Weighted clusters for the spin-1/2 ring-exchange model on the doubled face-centred cubic lattice, J = (1, 1), K = 1

Spins 1/2 sit on the infinite doubled face-centred cubic lattice (two copies, or layers, joined site by site). Its 3D cell has two sites (A1, A2), and A1(1,0,0) is A1 shifted by (1,0,0) cells. Each cell's 13 bonds form two symmetry classes:
class 1, J₁ = 1: A1–A1(1,0,0), A1–A1(0,1,0), A1–A1(0,0,1), A1–A1(1,−1,0), A1–A1(1,0,1), A1–A1(0,1,1), A2–A2(1,0,0), A2–A2(0,1,0), A2–A2(0,0,1), A2–A2(1,−1,0), A2–A2(1,0,1), A2–A2(0,1,1) (in a layer, making separate nets)
class 2, J₂ = 1: A1–A2 (rungs, making dimers)
H = Σ J Sᵢ·Sⱼ + K Σ R counts each bond once, with K = 1 and ħ = 1. Each cell has a term R on the rings A1–A1(0,0,1)–A2(0,0,1)–A2, A1–A1(0,1,0)–A2(0,1,0)–A2, A1–A1(0,1,1)–A2(0,1,1)–A2, A1–A1(1,−1,0)–A2(1,−1,0)–A2, A1–A1(1,0,0)–A2(1,0,0)–A2 and A1–A1(1,0,1)–A2(1,0,1)–A2. It is the cyclic permutation of the four spins plus its inverse. Bound the ground-state energy per site, e.

Bounds are rounded outwards (lower ones down, upper ones up), and a tiny safety margin can shift even round values. Unless stated otherwise, gaps and percentages come from the printed numbers.

Let c₁, c₂ be the means of ⟨S·S⟩ over each class and r that of ⟨R⟩ over the rings. Then e = 6c₁ + 0.5 c₂ + 3r. One bond has S·S = −3/4, 1/4 at total spin 0, 1, with levels −0.75, 0.25. R lies between −2 and 2. Term by term, e ≥ −(13/2) × 0.75 − 3 × 2 = −10.8750.

Any state bounds e from above. These repeat a unit along the given cell vectors, perhaps with commuting or disjoint gates on top, so that interval arithmetic can evaluate them on the infinite lattice.
optimized unit | repeated by | e ≤
eight unentangled spins | (1,1,1) (1,0,2) (1,−1,−1) | −0.8164
one 16-site cluster | (2,0,2) (1,−1,−1) (0,2,0) | −2.0169
one 16-site cluster joined by four 4-site gates | (2,0,2) (1,−1,−1) (0,2,0) | −2.0446

For Anderson's cluster bound, spread one cell's total couplings, 12 for c₁, 1 for c₂ and 6 for r, over the matching terms in a cluster, to make an operator W. Averaged over its symmetry copies, ⟨W⟩ = 2e in the ground state, so e ≥ λ/2 for its lowest eigenvalue λ. The weights can be tuned, and other terms added with weights that cancel over equivalent places, since neither changes that average. These are six of 39 clusters tried with tuned weights, each the best trade-off of bound and simplicity in its size range, except IV, picked as a weaker contrast:
I, a class-1 triangle with three of its 25 neighbours: A1, A1(1,0,0), A1(0,0,−1), A2, A2(1,0,0), A2(0,0,−1)
II, a class-1 tetrahedron with four of its 28 neighbours: A1, A1(1,0,0), A1(0,1,0), A1(0,0,−1), A2, A2(1,0,0), A2(0,1,0), A2(0,0,−1)
III, a class-1 triangle with seven of its 25 neighbours and one further site: A1, A1(1,0,0), A1(0,0,−1), A1(0,1,0), A2(0,1,0), A1(1,−1,0), A1(0,−1,−1), A1(1,−1,−1), A2, A2(1,0,0), A2(0,0,−1)
IV, a class-1 square with six of its 30 neighbours and two further sites: A1, A1(1,0,0), A1(1,1,1), A1(0,1,1), A1(0,1,0), A1(1,0,1), A2(0,1,0), A2(1,0,1), A2, A2(1,0,0), A2(0,1,1), A2(1,1,1)
V, a square with nine of its 36 neighbours: A1, A2, A2(1,0,0), A1(1,0,0), A1(0,1,0), A1(0,0,−1), A1(1,−1,0), A1(1,0,1), A2(−1,0,0), A2(0,1,0), A2(0,0,−1), A2(1,−1,0), A2(1,0,1)
VI, a square with twelve of its 36 neighbours: A1, A2, A2(1,0,0), A1(1,0,0), A1(0,1,0), A1(0,0,−1), A1(1,−1,0), A1(1,0,1), A1(0,1,1), A1(0,−1,−1), A2(0,1,0), A2(0,0,−1), A2(1,−1,0), A2(1,0,1), A2(0,1,1), A2(0,−1,−1)

The table has certified lower bounds on e, with the number of free weights in brackets. The gap is from a row's best bound to the best trial state's energy, relative to 2.7946, that state's depth below the infinite-temperature energy 0.75.
cluster | sites | bonds by class | equal weights | tuned weights | added pair terms | added four-site terms | gap | seconds
I | 6 | 6+3 | −5.5417 | none free | none free | none free | 125% | <0.1
II | 8 | 12+4 | −4.5001 | none free | none free | none free | 88% | 0.2
III | 11 | 21+4 | −4.1158 | −3.8829 (7) | −3.8700 (10) | −3.6096 (79) | 56% | 5
IV | 12 | 24+6 | −4.3069 | none free | none free | none free | 81% | 0.2
V | 13 | 23+6 | −3.7205 | −3.4872 (13) | −3.4301 (24) | not run | 50% | 2
VI | 16 | 34+8 | −3.4826 | −3.2031 (13) | −3.1676 (22) | not run | 40% | 18
On VI, tuned weights close 19% of the gap from −3.4826 and added pair terms 2.5%. The 11 sites of III beat the 12 of IV by 0.6973.

Number the sites of VI from 1 to 16. Each row's terms share its weight evenly.
for | terms | equal weight | mean in a ground state of that W | tuned weight
c₁ | 1–4, 2–3 | 12/17 | 0.069 | 0.62
c₁ | 1–5, 1–6, 1–7, 1–8, 2–11, 2–12, 2–13, 2–14 | 48/17 | −0.122 | 4.76
c₁ | 1–9, 1–10, 2–15, 2–16 | 24/17 | −0.177 | 2.75
c₁ | 3–11, 3–12, 3–13, 3–14, 4–5, 4–6, 4–7, 4–8 | 48/17 | −0.178 | 2.23
c₁ | 5–6, 7–8, 11–12, 13–14 | 24/17 | −0.143 | 0.49
c₁ | 5–9, 6–10, 7–10, 8–9, 11–15, 12–16, 13–16, 14–15 | 48/17 | −0.157 | 1.15
c₂ | 1–2 | 0.125 | −0.171 | 0.93
c₂ | 3–4 | 0.125 | −0.116 | −0.1
c₂ | 5–11, 6–12, 7–13, 8–14 | 0.5 | −0.128 | 0.11
c₂ | 9–15, 10–16 | 0.25 | −0.114 | 0.06
r | 1–4–3–2 | 6/17 | 0.399 | 0.91
r | 1–5–11–2, 1–7–13–2, 1–8–14–2, 6–1–2–12 | 24/17 | −0.618 | 2.21
r | 1–9–15–2, 10–1–2–16 | 12/17 | −0.975 | 0.76
r | 4–8–14–3, 5–4–3–11, 6–4–3–12, 7–4–3–13 | 24/17 | −1.031 | 1.19
r | 6–5–11–12, 7–8–14–13 | 12/17 | −0.936 | 0.56
r | 5–9–15–11, 9–8–14–15, 10–6–12–16, 10–7–13–16 | 24/17 | −1.140 | 0.37
Equal weights let r be −1.140 on 5–9–15–11 but 0.399 on the equivalent 1–4–3–2. Tuning gives these two terms the weights 0.093 and 0.91, and both means become −0.785 in a mixture of the tuned W's lowest states. For total Sᶻ = 0, 1, 2, 3, 4, W's lowest levels are −6.4080, −6.4080, −6.4080, −6.0103, −5.1793, and no other sector goes below the least of them. With these rounded weights, interval Cholesky factorization proves W ≥ −6.4080, so e ≥ −3.2040. The table's −3.2031 comes from a separate certificate, with the weights tuned to seven decimals.

That optimum still tells apart operators that the lattice makes equivalent. Added terms equalize the sets (a), (b) and (c) in turn, each the best of up to four tried, using seven of the nine further free weights.
set | added terms | mean just before its turn | weight
(a) | S·S on 1–3, 2–4 | −0.057 | −0.046
(a) | S·S on 1–11, 1–12, 1–13, 1–14, 2–5, 2–6, 2–7, 2–8 | 0.011 | 0.299
(a) | S·S on 1–15, 1–16, 2–9, 2–10 | −0.015 | −0.229
(a) | S·S on 3–5, 3–6, 3–7, 3–8, 4–11, 4–12, 4–13, 4–14 | 0.036 | 0.804
(a) | S·S on 5–12, 6–11, 7–14, 8–13 | −0.089 | −0.472
(a) | S·S on 5–15, 6–16, 7–16, 8–15, 9–11, 9–14, 10–12, 10–13 | −0.032 | −0.356
(b) | S·S on 3–15, 3–16, 4–9, 4–10 | 0.068 | −0.359
(b) | S·S on 5–8, 6–7, 11–14, 12–13 | 0.123 | 0.359
(c) | S·S on 3–9, 3–10, 4–15, 4–16 | 0.006 | −0.31
(c) | S·S on 5–14, 6–13, 7–12, 8–11 | 0.042 | 0.31
The 16 earlier weights are now 0.606, 4.961, 2.363, 3.216, −0.019, 0.873, 0.857, 0.387, −0.17, −0.074, 0.772, 2.275, 0.713, 1.35, 0.549, 0.341. With this rounding, W ≥ −6.3357, so e ≥ −3.1679, a gain of 0.0361. With unrounded weights, the three steps bring 79%, 12% and 9% of the gain. The table's −3.1676 comes from a separate certificate, with all 22 free weights tuned to seven decimals.

The best lower bound is the table's entry for VI with added pair terms, whose certificate isn't printed. So −3.1676 ≤ e ≤ −2.0446, which is 1.2282 to 2.3512 below the unentangled state's −0.8164.
uncertified mean | optimum of cluster VI | best trial state | difference × coefficient in e
c₁ | −0.1267 | −0.0532 | 0.4410
c₂ | −0.1738 | −0.2492 | −0.0377
r | −0.7735 | −0.5337 | 0.7194
The last column adds up to 1.1227, which differs from cluster VI's gap of 1.1230 owing to rounding.

Retuning cluster V, without added terms, at other values of K gives these bounds, beside its uncertified means:
K | e ≥ | c₁ | c₂ | r
0.25 | −1.6612 | −0.17 | −0.14 | −0.73
0.5 | −2.2417 | −0.16 | −0.15 | −0.80
0.75 | −2.8571 | −0.15 | −0.16 | −0.83
1.25 | −4.1251 | −0.14 | −0.16 | −0.85
1.5 | −4.7679 | −0.14 | −0.17 | −0.86
2 | −6.0626 | −0.13 | −0.17 | −0.87
Used as a trial state at another K, the original ground state has energy e + (3r)(K − 1), which can't be below that row's bound. Since e ≤ −2.0446, K = 2 gives r ≥ (−6.0626 + 2.0446)/3 ≥ −1.340 and K = 0.25 gives r ≤ (−1.6612 + 2.0446)/(−2.25) ≤ −0.170.